Ground state of a quantum tree with six Dirichlet ends

The wires are AB, AD, BC, CE, CF, FG, FH, GI, IJ, JK, JL, AO, BO, GO, IO, KO, KO of length 1. On each, the Hamiltonian is −d²/dx². At an end marked O, ψ = 0. At the vertices A to L, ψ is continuous and its outgoing slopes add up to zero. Bound the lowest level λ₁.

Bounds are rounded outwards (lower ones down, upper ones up), and the tabulated energies are rounded up. Gaps come from the printed bounds.

The total length is 17, and cutting AD, CE, FH or JL would isolate a part from O, so rearrangement onto an interval with one free end gives λ₁ ≥ π²/1156 ≥ 0.00853.

The torsion function w solves −w″ = 1. Its vertex values, named after the vertices, obey Σ(own − neighbour's)/ℓ = Σℓ/2, summed over a vertex's wires, of lengths ℓ:

6A − 2B − 2D = 3
−2A + 6B − 2C = 3
−2B + 6C − 2E − 2F = 3
−2A + 2D = 1
−2C + 2E = 1
−2C + 6F − 2G − 2H = 3
−2F + 6G − 2I = 3
−2F + 2H = 1
−2G + 6I − 2J = 3
−2I + 6J − 2K − 2L = 3
−2J + 6K = 3
−2J + 2L = 1

So (A, B, C, D, E, F, G, H, I, J, K, L) = (5, 6, 10, 6, 11, 10, 6, 11, 5, 6, 3, 7)/2.

wire | ℓ | w, with x from the first end | maximum | ∫w | ∫w²
AB | 1 | 5/2 + x − x²/2 | 3 at B | 17/6 | 8.05
AD | 1 | 5/2 + x − x²/2 | 3 at D | 17/6 | 8.05
BC | 1 | 3 + 5x/2 − x²/2 | 5 at C | 49/12 | 17.01
CE | 1 | 5 + x − x²/2 | 11/2 at E | 16/3 | 28.47
CF | 1 | 5 + x/2 − x²/2 | 41/8 at x = 1/2 | 61/12 | 25.84
FG | 1 | 5 − 3x/2 − x²/2 | 5 at F | 49/12 | 17.01
FH | 1 | 5 + x − x²/2 | 11/2 at H | 16/3 | 28.47
GI | 1 | 3 − x²/2 | 3 at G | 17/6 | 8.05
IJ | 1 | 5/2 + x − x²/2 | 3 at J | 17/6 | 8.05
JK | 1 | 3 − x − x²/2 | 3 at J | 7/3 | 5.63
JL | 1 | 3 + x − x²/2 | 7/2 at L | 10/3 | 11.13
AO | 1 | 5/2 − 2x − x²/2 | 5/2 at A | 4/3 | 2.30
BO | 1 | 3 − 5x/2 − x²/2 | 3 at B | 19/12 | 3.26
GO | 1 | 3 − 5x/2 − x²/2 | 3 at G | 19/12 | 3.26
IO | 1 | 5/2 − 2x − x²/2 | 5/2 at I | 4/3 | 2.30
KO | 1 | 3/2 − x − x²/2 | 3/2 at K | 5/6 | 0.88
KO | 1 | 3/2 − x − x²/2 | 3/2 at K | 5/6 | 0.88

For a positive function, the least value of −w″/w is a lower bound (Barta), so λ₁ ≥ 1/max w ≥ 0.1818. As a trial state, w gives λ₁ ≤ ∫w/∫w² ≈ 48.417/178.64, at most 0.2711.

A bound on λ₂ comes from the trace of the Green function. Between vertices it is the inverse R of the conductance matrix, and 245R has the lower triangle

A: 157
B: 69 138
C: 50 100 250
D: 157 69 50 402
E: 50 100 250 50 495
F: 31 62 155 31 155 248
G: 12 24 60 12 60 96 132
H: 31 62 155 31 155 248 96 493
I: 5 10 25 5 25 40 55 40 125
J: 3 6 15 3 15 24 33 24 75 192
K: 1 2 5 1 5 8 11 8 25 64 103
L: 3 6 15 3 15 24 33 24 75 192 64 437

Setting ψ = 0 at all vertices lowers no level, and reduces Σ1/λₙ by T = Σℓ(Rᵤᵤ + Rᵤᵥ + Rᵥᵥ)/3 = (364 + 716 + 488 + 995 + 653 + 476 + 989 + 312 + 392 + 359 + 821 + 157 + 138 + 132 + 125 + 103 + 103)/735 = 2441/245. It leaves the lowest levels π² and π². So 1/λ₁ ≤ T + 1/π², or λ₁ ≥ 0.09935, and 1/λ₂ ≤ T + 2/π² − 1/0.2711, or λ₂ ≥ 0.154. That fails to clear 0.2711.

Grounding one more vertex (ψ = 0 there) gives a lowest level of at most λ₂. The new torsion function peaks at 5.006 for A, 191/46 for B, 16/5 for C, 5.269 for D, 34/9 for E, 3.016 for F, 91/22 for G, 3.771 for H, 5 for I, 5.266 for J, 5.427 for K and 5.380 for L. With F grounded it has A = 15/8, B = 7/4, C = 15/8, D = 19/8, E = 19/8, G = 33/31, H = 1/2, I = 105/62, J = 78/31, K = 83/62, L = 187/62 and peaks at L, so Barta gives λ₂ ≥ 0.331.

The energy of w is 48.417/178.64 ≈ 0.27103, and its variance is 17/178.64 − 0.27103² ≈ 0.02171. Temple's bound is 0.27103 − 0.02171/(0.331 − 0.27103), which leaves nothing. Each further step solves −v″ = w and replaces w by v. The table gives its energy and variance, and Temple's bound both with λ₂ ≥ 0.331 and with λ₂ ≥ 0.498, which an exact count of levels proves.

step | upper | variance | lower, with 0.331 | with 0.498 | smaller gap/upper | time so far
1 | 0.27103 | 0.02171 | no bound | 0.1753 | 35% | <1 ms
2 | 0.25223 | 0.00127 | 0.2361 | 0.2470 | 2.1% | 3 ms
3 | 0.24911 | 0.000242 | 0.24615 | 0.24813 | 0.39% | 5 ms
4 | 0.24845 | 5.3×10⁻⁵ | 0.24780 | 0.24823 | 0.089% | 7 ms